A pseudospin-9/2 Bose gas with collision energies 0, 6, 8, 0, 5: bounds for all particle numbers

N bosons share the 10 states of a pseudospin f = 9/2, such as the lowest Landau level of a sphere with 9 vortices. With n_F the number of pairs of total spin F = 1, 3, 5, 7, 9,
H = 6 n₃ + 8 n₅ + 5 n₉.
Bound the ground-state energy E_N for every N, and the energy per pair e = lim 2E_N/N².

Bounds are rounded outwards (lower ones down, upper ones up). Gaps and percentages come from the printed numbers.

The energy per pair is linear in the fractions x_F of pairs with each F, and any condensate bounds it from above. In one Zeeman state the x_F are squared Clebsch–Gordan coefficients, and the energies are about 5 for |9/2⟩, 2.647 for |7/2⟩, 4.702 for |5/2⟩, 4.735 for |3/2⟩ and 3.884 for |1/2⟩. The lowest has x = (0, 0, 0, 8/17, 9/17) and the energy 45/17. Among all superpositions of two Zeeman states, the following have the two lowest interior minima. The state √p |9/2⟩ + √(1 − p) |3/2⟩ has at most 5 p² + 4.7350 (1 − p)² + (35/17) p(1 − p), which is at most 2.947 at p = 0.483. The state √p |9/2⟩ + √(1 − p) |1/2⟩ has 5 p² + (9442/2431) (1 − p)² + (4174/1105) p(1 − p), which is at most 3.105 at p = 0.391. A search over all 10 amplitudes finds nothing below the best of these, so e ≤ 2.648, with x ≈ (0, 0, 0, 0.471, 0.529).

For k = 1, …, 9, the rank-k multipole's square, N + 2 Σ R_k(F) n_F with the 6j symbol R_k(F) = 10{9/2 9/2 F; 9/2 9/2 k}, isn't negative. So G_k = Σ R_k(F) x_F ≥ −1/(N − 1), which tends to 0. Minimizing over the x_F under such conditions bounds e from below. Start from e ≥ 0 at x₁ = 1, and each time impose the violated one that gains most.
1. G₃ = (−4550 x₁ + 555 x₃ + 2709 x₅ − 1568 x₇ + 1764 x₉)/6006 is −25/33 there. Imposing G₃ ≥ 0 gives e ≥ 2.352, at x₇ = 9/17 and x₉ = 8/17. In its place, G₁ (which was −0.96) would give no gain, G₅ (which was −0.39) would give no gain and G₈ (which was −0.45) would give no gain.
All 9 now hold. As Σ x_F = 1,
6 x₃ + 8 x₅ + 5 x₉ = 40/17 + (2145/238) G₃ + (1065/238) x₁ + (9377/3332) x₃ + (753/476) x₅,
so for every N, (40/17) N(N − 1) − (2145/238) N ≤ 2E_N ≤ (45/17) N(N − 1).

Unrounded, the best condensate has, for k ≤ 8, G₁ ≈ 0.49, G₂ ≈ 0.061, G₃ ≈ 0.033, G₄ ≈ 0.19, G₅ ≈ 0.23, G₆ ≈ 0.14, G₇ ≈ 0.050, G₈ ≈ 0.010. With its energy rounded up to 2.648, the excess of 0.296 over 2.352 comes from the certificate's terms (multiplier times value in the unrounded state), led by (2145/238)·0.0326 for G₃ (99%). The other 1% is rounding.

Any q of the bosons have at least the q-particle ground energy, so that energy per pair also bounds e. It can be taken for the plain H, or after subtracting the best multiples of the G_k.
q | levels | e ≥, plain | e ≥, with G_k | gap | time
2 | 5 | 0.000 | 2.352 | 21% | <1 ms
3 | 15 | 1.323 | 2.352 | 21% | 30 ms
4 | 43 | 1.764 | 2.352 | 21% | 50 ms
6 | 227 | 2.117 | 2.352 | 21% | 90 ms
8 | 910 | 2.268 | 2.352 | 21% | 0.9 s
Gaps are shares of 45/11 − 2.648, the gain over the mean pair energy. So 2.352 ≤ e ≤ 2.648. With the energy capped at that upper bound, the linear program proves that the optimal condensate has x₁ ≤ 0.050 and a spin per boson, √(24.75 G₁), of 2.74 to 3.51.

At finite N, the bounds on E_N are:
N | ≥ (same certificate) | ≥ (linear program at this N) | ≤ (diagonalization) | ≤ (condensate)
5 | 0.9 | 5.1 | 19.9 | 26.5
6 | 8.2 | 13.2 | 31.8 | 39.8
8 | 29.8 | 36.5 | 63.6 | 74.2
9 | 44.1 | 51.7 | 83.4 | 95.3
12 | 101.2 | 111.2 | 158.9 | 174.8